Ground-state phase diagram of the Ising model on the star lattice

The infinite star lattice has sites (0,−5), (−5,0), (5,0), (3,1), (1,3), (0,5), repeated with periods (4,4) and (−4,8), with metric R² = x² + xy + y². Each site has a spin σ = ±1, and H = Σ J σᵢσⱼ, counting each pair once, with couplings labelled by symmetry class.

class | R² | example | pairs per site
1 | 3 | (5,0) to (3,1) | 1
2 | 4 | (3,1) to (1,3) | 1/2
5 | 27 | (7,0) to (1,3) | 1
7 | 39 | (−4,1) to (1,3) | 2

Bound the ground-state energy per site, E₀, for all real J₁, J₂, J₅ and J₇.

With spatial averages C = ⟨σᵢσⱼ⟩, the energy per site is E = J₁C₁ + (1/2)J₂C₂ + J₅C₅ + 2J₇C₇. An inequality that holds in every state of a small cluster can be averaged over all the cluster's symmetry images. That makes it a linear constraint on these moments in any configuration, periodic or not. Below, a, b, c, … are the values on a cluster's sites, in order, and brackets give the classes of their pairs.

On the triangle a (7,0), b (1,3), c (0,5) [bc in class 1; ab in 5; ac in 7], ⟨(a−b+c)²⟩ = 3 − 2C₁ − 2C₅ + 2C₇ ≥ 1, as the sum is odd, so L₁ = 1 − C₁ − C₅ + C₇ ≥ 0.
On the sites of L₁, (a+b−c)² ≥ 1 gives L₂ = 1 − C₁ + C₅ − C₇ ≥ 0.
On the equilateral triangle a (3,−4), b (−4,1), c (1,3) [all pairs in class 7], (a+b+c)² ≥ 1 gives L₃ = 1 + 3C₇ ≥ 0.
On (4,−3), (7,0), (1,3) [all pairs in class 5], (a+b+c)² ≥ 1 gives L₄ = 1 + 3C₅ ≥ 0.
On the sites of L₁, (b+c−a)² ≥ 1 gives L₅ = 1 + C₁ − C₅ − C₇ ≥ 0.
On (4,−1), (5,0), (3,1) [all pairs in class 1], (a+b+c)² ≥ 1 gives L₆ = 1 + 3C₁ ≥ 0.
On a (5,0), b (3,1), c (1,3), d (7,0) [ab in 1; bc, da in 2; cd in 5], one of a = b, b = c, c ≠ d, d = a must fail. Their failure rates obey (1 − C₁)/2 + 2(1 − C₂)/2 + (1 + C₅)/2 ≥ 1, or L₇ = 2 − C₁ − 2C₂ + C₅ ≥ 0.
On the sites of L₇, one of a = b, b ≠ c, c ≠ d, d ≠ a must fail. Their failure rates obey (1 − C₁)/2 + 2(1 + C₂)/2 + (1 + C₅)/2 ≥ 1, or L₈ = 2 − C₁ + 2C₂ + C₅ ≥ 0.
On a (5,0), b (7,0), c (1,3), d (3,1) [da in 1; ab, cd in 2; bc in 5], one of a = b, b = c, c = d, d ≠ a must fail. Their failure rates obey 2(1 − C₂)/2 + (1 − C₅)/2 + (1 + C₁)/2 ≥ 1, or L₉ = 2 + C₁ − 2C₂ − C₅ ≥ 0.
On a (7,0), b (1,3), c (3,1), d (5,0) [cd in 1; bc, da in 2; ab in 5], one of a = b, b ≠ c, c ≠ d, d ≠ a must fail. Their failure rates obey (1 − C₅)/2 + 2(1 + C₂)/2 + (1 + C₁)/2 ≥ 1, or L₁₀ = 2 + C₁ + 2C₂ − C₅ ≥ 0.

These enclose a polytope with 12 vertices. As E is linear, its least value at a vertex bounds E₀ from below.

vertex | k with Lₖ = 0 | C₁ | C₂ | C₅ | C₇ | E
I | 1, 2, 5, 7, 9 | 1 | 1 | 1 | 1 | (2J₁ + J₂ + 2J₅ + 4J₇)/2
II | 1, 2, 5, 8, 10 | 1 | −1 | 1 | 1 | (2J₁ − J₂ + 2J₅ + 4J₇)/2
III | 3, 4, 6, 7, 9 | −1/3 | 1 | −1/3 | −1/3 | (3J₂ − 2J₁ − 2J₅ − 4J₇)/6
IV | 3, 4, 6, 8, 10 | −1/3 | −1 | −1/3 | −1/3 | (−2J₁ − 3J₂ − 2J₅ − 4J₇)/6
V | 1, 2, 3, 4, 7 | 1 | 1/3 | −1/3 | −1/3 | (6J₁ + J₂ − 2J₅ − 4J₇)/6
VI | 1, 2, 3, 4, 8 | 1 | −1/3 | −1/3 | −1/3 | (6J₁ − J₂ − 2J₅ − 4J₇)/6
VII | 1, 3, 7, 9 | 1/3 | 1 | 1/3 | −1/3 | (2J₁ + 3J₂ + 2J₅ − 4J₇)/6
VIII | 1, 3, 8, 10 | 1/3 | −1 | 1/3 | −1/3 | (2J₁ − 3J₂ + 2J₅ − 4J₇)/6
IX | 1, 3, 5, 6, 9 | −1/3 | 1/3 | 1 | −1/3 | (J₂ + 6J₅ − 2J₁ − 4J₇)/6
X | 1, 3, 5, 6, 10 | −1/3 | −1/3 | 1 | −1/3 | (6J₅ − 2J₁ − J₂ − 4J₇)/6
XI | 2, 4, 5, 6, 7, 9 | −1/3 | 1 | −1/3 | 1 | (3J₂ + 12J₇ − 2J₁ − 2J₅)/6
XII | 2, 4, 5, 6, 8, 10 | −1/3 | −1 | −1/3 | 1 | (12J₇ − 2J₁ − 3J₂ − 2J₅)/6

Periodic structures realize these:
I: σ = +1 everywhere.
II: σ = −1 only where x − y ≡ 1 mod 3 (6-site cell).
III: σ = −1 only where x + y ≡ 0 mod 2 (6-site cell).
IV: σ = −1 only where x + 2y ≡ 4, 5 mod 6 (6-site cell).
V: σ = −1 only where x − y ≡ 1, 3, 6 mod 8 (12-site cell).
VI: σ = −1 only where x + y ≡ 0, 1, 7 mod 8 (12-site cell).
VII: σ = −1 only where 3x − y ≡ 0, 5, 7 mod 8 (12-site cell).
VIII: σ = −1 only where x − y ≡ 2, 5, 14, 19 mod 24 (12-site cell).
IX: σ = −1 only where x − y ≡ 1, 2, 3 mod 8 (12-site cell).
X: σ = −1 only where x + y ≡ 0, 3, 5 mod 8 (12-site cell).
XI: σ = −1 only where x ≡ 0, 5, 7 mod 12 (18-site cell).
XII: σ = −1 only at (3,−4), (−1,−3), (4,−1), (7,0), (−4,1), (1,3), (−3,4), (0,5), (5,7), with periods (12,0), (0,12) (18-site cell).

As all 12 are realized, the bound is always exact. A realized vertex is a ground state wherever no adjacent vertex (in brackets) is lower, for example:
X: 4J₁ + 8J₇ ≥ J₂ (II), J₂ + 4J₅ ≤ 0 (IV), 2J₁ ≥ J₂ + 2J₅ (VIII), J₂ ≥ 0 (IX), 8J₇ ≥ J₂ + 4J₅ (XII).
XI: J₁ + J₅ ≥ 0 (I), J₇ ≤ 0 (III), 4J₁ ≥ J₂ + 8J₇ (V), 4J₅ ≥ J₂ + 8J₇ (IX), J₂ ≤ 0 (XII).
XII: J₁ + J₅ ≥ 0 (II), J₇ ≤ 0 (IV), 4J₁ + J₂ ≥ 8J₇ (VI), J₂ + 4J₅ ≥ 8J₇ (X), J₂ ≥ 0 (XI).

The last table starts from the box in which each moment has its own range, and admits the Lₖ by cluster size. It counts the region's vertices and those that a structure realizes. The searches whose results were kept took 0.3 s.

inequalities | vertices | realized | relative volume
none | 16 | 2 | 8.10
up to 3 sites | 10 | 6 | 1.20
up to 4 sites | 12 | 12 | 1.00